Ground-state bootstrap of two planar rotors with ferromagnetic coupling

The angles φⱼ have period 2π, and nⱼ = −i ∂/∂φⱼ has no cut-off. H = n₁² + n₂² + V, with
  V = −cos(φ₁ − φ₂) − 4 cos 3φ₁ − 4 cos 3φ₂.
Bound the ground energy E₀ on both sides.

Bounds are rounded outwards (lower ones down, upper ones up). Gaps and growth factors come from the printed numbers, and keep two significant digits.

The ground state is invariant under (φ₁, φ₂) → (−φ₁, −φ₂) and (φ₁, φ₂) → (φ₂, φ₁). For an angle θ, write i[H, θ] = 2κm with [θ, m] = i, and V′ = i[m, V]. The stationarity of m sin tθ is the recursion 2κt⟨m cos tθ m⟩ = ⟨V′ sin tθ⟩ − ½κt³⟨cos tθ⟩. For instance, at t = 1:
  θ = 3φ₁: κ = 9, m = (1/3)n₁, V′ = (sin(φ₁ − φ₂) + 12 sin 3φ₁)/3
    ⟨m cos θ m⟩ = (12 − 27⟨cos 3φ₁⟩ + ⟨cos(2φ₁ + φ₂)⟩ − ⟨cos(4φ₁ − φ₂)⟩ − 12⟨cos 6φ₁⟩)/108
  θ = φ₁ − φ₂: κ = 2, m = 0.5n₁ − 0.5n₂, V′ = sin(φ₁ − φ₂) + 6 sin 3φ₁ − 6 sin 3φ₂
    ⟨m cos θ m⟩ = 0.125 − 0.25⟨cos(φ₁ − φ₂)⟩ + 0.75⟨cos(2φ₁ + φ₂)⟩ + 0.75⟨cos(φ₁ + 2φ₂)⟩ − 0.125⟨cos(2φ₁ − 2φ₂)⟩ − 0.75⟨cos(4φ₁ − φ₂)⟩ − 0.75⟨cos(φ₁ − 4φ₂)⟩

For a real periodic F, H is the local energy ε = (H exp F)/exp F plus a positive form in the operators ∂ⱼ − ∂ⱼF. Take
  F = 0.09 cos(φ₁ − φ₂) + 0.33 cos 3φ₁ + 0.33 cos 3φ₂
  ∂₁F = −0.09 sin(φ₁ − φ₂) − 0.99 sin 3φ₁
  ∂₂F = 0.09 sin(φ₁ − φ₂) − 0.99 sin 3φ₂
  ε = −0.9882 − 0.82 cos(φ₁ − φ₂) − 1.03 cos 3φ₁ − 0.0891 cos(2φ₁ + φ₂) − 0.0891 cos(φ₁ + 2φ₂) − 1.03 cos 3φ₂ + 0.0081 cos(2φ₁ − 2φ₂) + 0.0891 cos(4φ₁ − φ₂) + 0.0891 cos(φ₁ − 4φ₂) + 0.49005 cos 6φ₁ + 0.49005 cos 6φ₂
A sum of squares proves ε ≥ −3.4, so E₀ ≥ −3.4. With more harmonics,
  F = 0.29 cos(φ₁ − φ₂) + 0.37 cos 3φ₁ + 0.05 cos(2φ₁ + φ₂) + 0.05 cos(φ₁ + 2φ₂) + 0.37 cos 3φ₂ − 0.01 cos 6φ₁ − 0.01 cos 6φ₂
  ε = −1.3323 − 0.652 cos(φ₁ − φ₂) − 0.5889 cos 3φ₁ − 0.0864 cos(2φ₁ + φ₂) − 0.0864 cos(φ₁ + 2φ₂) − 0.5889 cos 3φ₂ − 0.0269 cos(2φ₁ − 2φ₂) + 0.3279 cos(4φ₁ − φ₂) + 0.3279 cos(φ₁ − 4φ₂) + 0.25605 cos 6φ₁ + 0.1284 cos(5φ₁ + φ₂) + 0.06175 cos(4φ₁ + 2φ₂) + 0.01 cos(3φ₁ + 3φ₂) + 0.06175 cos(2φ₁ + 4φ₂) + 0.1284 cos(φ₁ + 5φ₂) + 0.25605 cos 6φ₂ + 0.003 cos(5φ₁ − 2φ₂) + 0.003 cos(2φ₁ − 5φ₂) − 0.0174 cos(7φ₁ − φ₂) − 0.0174 cos(φ₁ − 7φ₂) − 0.0666 cos 9φ₁ − 0.006 cos(8φ₁ + φ₂) − 0.003 cos(7φ₁ + 2φ₂) − 0.003 cos(2φ₁ + 7φ₂) − 0.006 cos(φ₁ + 8φ₂) − 0.0666 cos 9φ₂ + 0.0018 cos 12φ₁ + 0.0018 cos 12φ₂
Now ε ≥ −2.91, so E₀ ≥ −2.91.

At level L, an operator O combines products of up to L of V's exponentials, and of up to L − 1 with one nⱼ. Every state has ⟨O†O⟩ ≥ 0, and the ground state is stationary and has ⟨O†[H, O]⟩ ≥ 0 too. The least and greatest ⟨H⟩ that they allow bound E₀, by exactly checked semidefinite duals. The gap is from the lower bound to the best trial energy, relative to the energy gained from V, −E₀ ≈ 2.00.

L | operators | lower, from ⟨O†O⟩ alone | lower | upper | gap | seconds
1 | 9 | −3.29 | −2.67 | none | 0.33 | 0.07
2 | 39 | −2.11 | −2.017 | 0.88 | 0.0075 | 0.2
3 | 105 | −2.0049 | −2.002012 | −0.14 | 7.0×10⁻⁶ | 3

Trial states give E₀ ≤ −1.85 (a product state) and E₀ ≤ −2.001998 (all |nⱼ| ≤ 15). With constraints left out at level 3:

restriction | lower | distance from the best trial energy grows by
no exponential multiplies an nⱼ | −2.026 | ×1700
⟨O†[H, O]⟩ ≥ 0 only at level 2, stationarity kept | −2.0033 | ×93
no product of three exponentials | −2.00223 | ×17
no new operator uses 3φ₁ or 3φ₂ | −2.014 | ×860
no new operator uses φ₁ − φ₂ | −2.0062 | ×300

The constraints bound other means too. The last two columns are uncertified.

mean of | certified at level 3, with ⟨H⟩ ≤ the trial energy | an optimum of ⟨O†O⟩ ≥ 0 at level 1 | product state
cos(φ₁ − φ₂) | [0.6194, 0.6232] | 0.80 | 0.67
cos 3φ₁ | [0.41338, 0.41398] | 0.52 | 0.44
n₁² | [0.9624, 0.9664] | 0.83 | 1.15
n₁n₂ | [−0.07110, −0.07028] | −0.038 | 0 within 10⁻⁴

Second-order perturbation theory gives −2.0278, which is provably too low. The harmonic approximation min V + ½Σω, with min V ≈ −9 and ω ≈ 8.49, 8.72, gives −0.395, which is provably too high.